A polyomino of 13 squares in the magnetic field B = 1.5

■ ■ ■ ■ ·
■ ■ ■ ■ ■
■ ■ ■ ■ ·

These unit squares have the origin at the picture's lower left corner. Bound the lowest eigenvalue λ₁ of the continuum (−i∇ − A)², with curl A = B and hard walls.

Bounds, including that on |A|, are rounded outwards (lower ones down, upper ones up). Percentages come from the printed bounds.

The flux is 1.5×13/2π = 3.10 quanta. Take A = B(−0.6y + 0.9, 0.4x − 0.8).

hull corner | A/B | squared
(0, 3) | (−0.9, −0.8) | 1.45
(0, 0) | (0.9, −0.8) | 1.45
(4, 0) | (0.9, 0.8) | 1.45
(5, 1) | (0.3, 1.2) | 1.53
(5, 2) | (−0.3, 1.2) | 1.53
(4, 3) | (−0.9, 0.8) | 1.45

So |A| ≤ 1.24B, and by the triangle inequality no √λₙ moves faster than 1.24 per unit of B. If the bound so carried for level n exceeds Ritz value n − 1, Lehmann–Goerisch restores tight lower bounds below n. Each step thus spends at least one level. At B = 0, where Lehmann–Goerisch starts the chain from Liu's bound on a higher level, 1.6786 ≤ λ₁ ≤ 1.6787. Each row carries one bound to the next field, checks it against the Ritz value below it, and encloses λ₁ there.

at the old B | new B | carried bound | Ritz | λ₁
λ₁₈ ≥ 22.57 | 0.2 | (√22.57 − 0.248)² ≥ 20.27 | λ₁₇ ≤ 20.18 | 1.686 to 1.687
λ₁₆ ≥ 19.93 | 0.28 | (√19.93 − 0.0992)² ≥ 19.05 | λ₁₅ ≤ 18.97 | 1.693 to 1.694
λ₁₅ ≥ 18.88 | 0.33 | (√18.88 − 0.062)² ≥ 18.34 | λ₁₄ ≤ 18.22 | 1.699 to 1.700
λ₁₄ ≥ 18.14 | 0.4 | (√18.14 − 0.0868)² ≥ 17.40 | λ₁₃ ≤ 17.35 | 1.708 to 1.709
λ₁₃ ≥ 17.24 | 0.54 | (√17.24 − 0.1736)² ≥ 15.82 | λ₁₂ ≤ 15.68 | 1.733 to 1.734
λ₁₂ ≥ 15.66 | 0.65 | (√15.66 − 0.1364)² ≥ 14.59 | λ₁₁ ≤ 14.53 | 1.757 to 1.758
λ₁₁ ≥ 14.41 | 0.79 | (√14.41 − 0.1736)² ≥ 13.12 | λ₁₀ ≤ 12.99 | 1.794 to 1.795
λ₁₀ ≥ 12.96 | 0.91 | (√12.96 − 0.1488)² ≥ 11.91 | λ₉ ≤ 11.81 | 1.831 to 1.833
λ₉ ≥ 11.76 | 0.95 | (√11.76 − 0.0496)² ≥ 11.42 | λ₈ ≤ 11.29 | 1.845 to 1.846
λ₈ ≥ 11.27 | 1 | (√11.27 − 0.062)² ≥ 10.85 | λ₇ ≤ 10.75 | 1.863 to 1.864
λ₇ ≥ 10.68 | 1.31 | (√10.68 − 0.3844)² ≥ 8.315 | λ₆ ≤ 8.259 | 1.991 to 1.992
λ₆ ≥ 8.244 | 1.41 | (√8.244 − 0.124)² ≥ 7.547 | λ₅ ≤ 7.499 | 2.039 to 2.040
λ₅ ≥ 7.432 | 1.5 | (√7.432 − 0.1116)² ≥ 6.835 | λ₄ ≤ 6.349 | 2.08555 to 2.08560

After 13 steps with 1191 quintic functions (3.0 s), 2.08555 ≤ λ₁ ≤ 2.08560, a width of 0.012% of the magnetic shift, which is about 2.08560 − 1.6786 = 0.407. Also 3.192 ≤ λ₂ ≤ 3.193 and 4.921 ≤ λ₃ ≤ 4.923. The Landau bound λ₁ ≥ B reaches 72% of λ₁, and the diamagnetic bound, which is the field-free 1.6786, reaches 80%. Uncertified, the field-free state has the position covariance C ≈ [0.559, 0; 0, 0.291], so its shift B² det C/tr C ≈ 0.431 in the best linear gauge is 1.06 times the true one.